Bounds on the magnetization curve of the spin-1/2 Heisenberg antiferromagnet on the square-hexagon-dodecagon lattice with centred hexagons, J = (1, 1, 1, 1)

Spins 1/2 sit on the infinite square-hexagon-dodecagon lattice with centred hexagons. Its 2D cell has 14 sites (A1, A2, B1 to B12), and B8(0,1) is B8 shifted by (0,1) cells. Each cell's 30 bonds form four symmetry classes:
class 1, J₁ = 1: B1–B6, B2–B5, B3–B11, B4–B10, B7–B12, B8–B9 (making dimers)
class 2, J₂ = 1: B1–B8(0,1), B2–B3, B4–B7(−1,0), B5–B11, B6–B9(0,1), B10–B12(−1,0) (making dimers)
class 3, J₃ = 1: B1–B2, B3–B4, B5–B12, B6–B7, B8–B10, B9–B11 (making dimers)
class 4, J₄ = 1: A1–B1, A1–B2, A1–B5, A1–B6, A1–B7, A1–B12, A2–B3, A2–B4, A2–B8, A2–B9, A2–B10, A2–B11 (spokes, making six-arm stars)
H = Σ J Sᵢ·Sⱼ − h Σ Sᶻᵢ counts each bond once, with ħ = 1. Bound the ground-state energy per site e at every h ≥ 0, and the field h* at which all spins become polarized.

Decimal bounds and ranges are rounded outwards (lower ends down, upper ends up), the cone's coefficient of sin²θ up and its highest h down. Gaps and the trial energy's size come from the rounded bounds.

Let c₁, c₂, c₃, c₄ be the mean of ⟨S·S⟩ over each class, and m that of ⟨Sᶻ⟩, which by site letter is m = (1/7)m(A) + (6/7)m(B). Then e = (3/7)c₁ + (3/7)c₂ + (3/7)c₃ + (6/7)c₄ − hm. A piece with total spin T has Tᶻ ≤ T, so any rising line under its levels, plotted against T, is an operator inequality in Tᶻ. Averaged over the piece's symmetry copies, it holds for these means in any state. S₁, S₂, … are a piece's spins as listed, and a sum of spins shares its letter with its quantum number.

The bond B1–B6 has levels −3/4, 1/4 at T = 0, 1, so c₁ ≥ max[−3/4, 2m(B) − 3/4].
The bond B1–B8(0,1) likewise gives c₂ ≥ max[−3/4, 2m(B) − 3/4].
The bond B1–B2 likewise gives c₃ ≥ max[−3/4, 2m(B) − 3/4].
The bond A1–B1 likewise gives c₄ ≥ max[−3/4, m(A) + m(B) − 3/4].
(a) On the triangle {A1, B1, B6}, T = S₁+S₂+S₃ gives S₁·S₂ + S₁·S₃ + S₂·S₃ = (1/2)T(T+1) − 9/8. Its lowest level for each T is −3/4, 3/4 at T = 1/2, 3/2, and Tᶻ averages to m(A) + 2m(B). So
  c₁ + 2c₄ ≥ max[−3/4, (3/2)m(A) + 3m(B) − 3/2].
(b) On the 5-site piece {B1, B8(0,1), A1, B2, B6}, K = S₄+S₅, L = S₃+K, M = S₂+L and T = S₁+M give 3S₁·M + S₃·K = (3/2)T(T+1) − (3/2)M(M+1) + (1/2)L(L+1) − (1/2)K(K+1) − 3/2. Its lowest level for each T is −4, −4, 7/2 at T = 1/2, 3/2, 5/2, and Tᶻ averages to m(A) + 4m(B). So
  3c₁ + 3c₂ + 3c₃ + 5c₄ ≥ max[−4, (15/2)m(A) + 30m(B) − 61/4].
(c) On the bow tie {A1, B1, B2, B5, B12}, K = S₂+S₃, L = S₄+S₅, M = K+L and T = S₁+M give S₁·M + S₄·S₅ + S₂·S₃ = (1/2)T(T+1) − (1/2)M(M+1) + (1/2)L(L+1) + (1/2)K(K+1) − 15/8. Its lowest level for each T is −3/2, −1, 3/2 at T = 1/2, 3/2, 5/2, and Tᶻ averages to m(A) + 4m(B). So
  2c₃ + 4c₄ ≥ max[−3/2, (1/2)m(A) + 2m(B) − 7/4, (5/2)m(A) + 10m(B) − 19/4].

Minimizing e under these, with c₁ ≤ 1/4, c₂ ≤ 1/4, c₃ ≤ 1/4, c₄ ≤ 1/4, |m(A)| ≤ 1/2 and |m(B)| ≤ 1/2, gives a broken line:
h | optimal c₁, c₂, c₃, c₄ | optimal m(A), m(B) | e ≥
0 to 6/41 | 1/28, −3/4, 1/28, −11/28 | 5/14, 0 | −123/196 − (5/98)h
6/41 to 33/158 | −1/36, −73/108, −1/36, −13/36 | 19/54, 1/27 | −157/252 − (31/378)h
33/158 to 15/56 | −13/116, −71/116, −9/116, −37/116 | 21/58, 2/29 | −501/812 − (45/406)h
15/56 to 3/4 | −43/116, −43/116, −8/29, −11/58 | 7/58, 11/58 | −243/406 − (73/406)h
3/4 to 69/22 | −43/116, −43/116, −43/116, −77/580 | 57/290, 11/58 | −2397/4060 − (387/2030)h
69/22 to 57/14 | 1/12, 1/12, 1/12, −7/24 | −1/6, 5/12 | −1/7 − (1/3)h
above 57/14 | 1/4, 1/4, 1/4, 1/4 | 1/2, 1/2 | 15/28 − (1/2)h
As e is concave in h, and its slope is at least −1/2, only the corners need proof, each by a positive combination of the inequalities. For example:
  h = 0: e = (3/49)c₂ + (3/49)(c₁ + 2c₄) + (6/49)(3c₁ + 3c₂ + 3c₃ + 5c₄) + (3/49)(c₃ + 2c₄) ≥ −9/196 − 9/196 − 24/49 − 9/196 = −123/196
  h = 15/56: e = (3/49)(c₂ − 2m(B)) + (9/196)(c₁ + 2c₄) + (3/392)(2c₁ + 4c₄ − 3m(A) − 6m(B)) + (6/49)(3c₁ + 3c₂ + 3c₃ + 5c₄) + (3/196)(4c₃ + 8c₄ − m(A) − 4m(B)) ≥ −9/196 − 27/784 − 9/392 − 24/49 − 3/56 = −507/784
  h = 57/14: e = (12/49)(c₁ − 2m(B)) + (3/7)(c₂ − 2m(B)) + (9/49)(c₃ − 2m(B)) + (9/98)(2c₁ + 4c₄ − 3m(A) − 6m(B)) + (3/49)(4c₃ + 8c₄ − 5m(A) − 20m(B)) ≥ −9/49 − 9/28 − 27/196 − 27/98 − 57/98 = −3/2

Trial states give upper bounds. In the cone state the spins have azimuth 0° at A1, 180° at A2, 105° at B1, 255° at B2, 75° at B3, 285° at B4, 105° at B5, 255° at B6, 105° at B7, 285° at B8, 75° at B9, 75° at B10, 285° at B11, 255° at B12 in every cell, and one polar angle θ. So e ≤ −0.3481 sin²θ + (15/28) cos²θ − (1/2)h cos θ, which is least at cos θ ≈ 0.2829 h, up to 1.
State 1 has all spins up: c₁ = 1/4, c₂ = 1/4, c₃ = 1/4, c₄ = 1/4 and m = 1/2, so e ≤ 15/28 − (1/2)h.

The pieces are added one at a time below. Gaps are relative to 0.348, the size of the trial energy at h = 0. The last column is what the inequalities allow once e is at most the trial energy, before that is rounded.
h | e ≥ from bonds | with (a) | with (b) | with (c) | e ≤ | gap | m over its saturated value
0 | −1.608 | −0.965 | −0.643 | −0.628 | −0.348 (cone) | 80% | ≤ 0.54
1 | −1.608 | −1.036 | −0.816 | −0.782 | −0.418 (cone) | 105% | ≤ 0.71
2 | −1.608 | −1.108 | −0.998 | −0.972 | −0.630 (cone) | 98% | ≤ 0.84
3 | −1.608 | −1.179 | −1.179 | −1.163 | −0.984 (cone) | 51% | 0.24 to 0.97
4 | −1.750 | −1.536 | −1.536 | −1.477 | −1.464 (state 1) | 3.7% | 0.63 to 1.00

Above h = 57/14 the lower bound equals the polarized state's energy, so h* ≤ 57/14. The cone is lower than that state up to h = 3.535. Small tilts εu, with u = 4, −4, −1, −1, 1, 1, −1, −1, −1, 1, 1, 1, 1, −1 on A1, A2, B1, B2, B3, B4, B5, B6, B7, B8, B9, B10, B11, B12, do better. As Σ(uᵢ − uⱼ)² is 0, 24, 0 and 300 by class, they change a cell's energy by ε²/2 times hΣSᵢuᵢ² − ΣJSᵢSⱼ(uᵢ − uⱼ)² = 22h − 81, which is negative for h < 81/22. So 3.681 ≤ h* ≤ 4.072.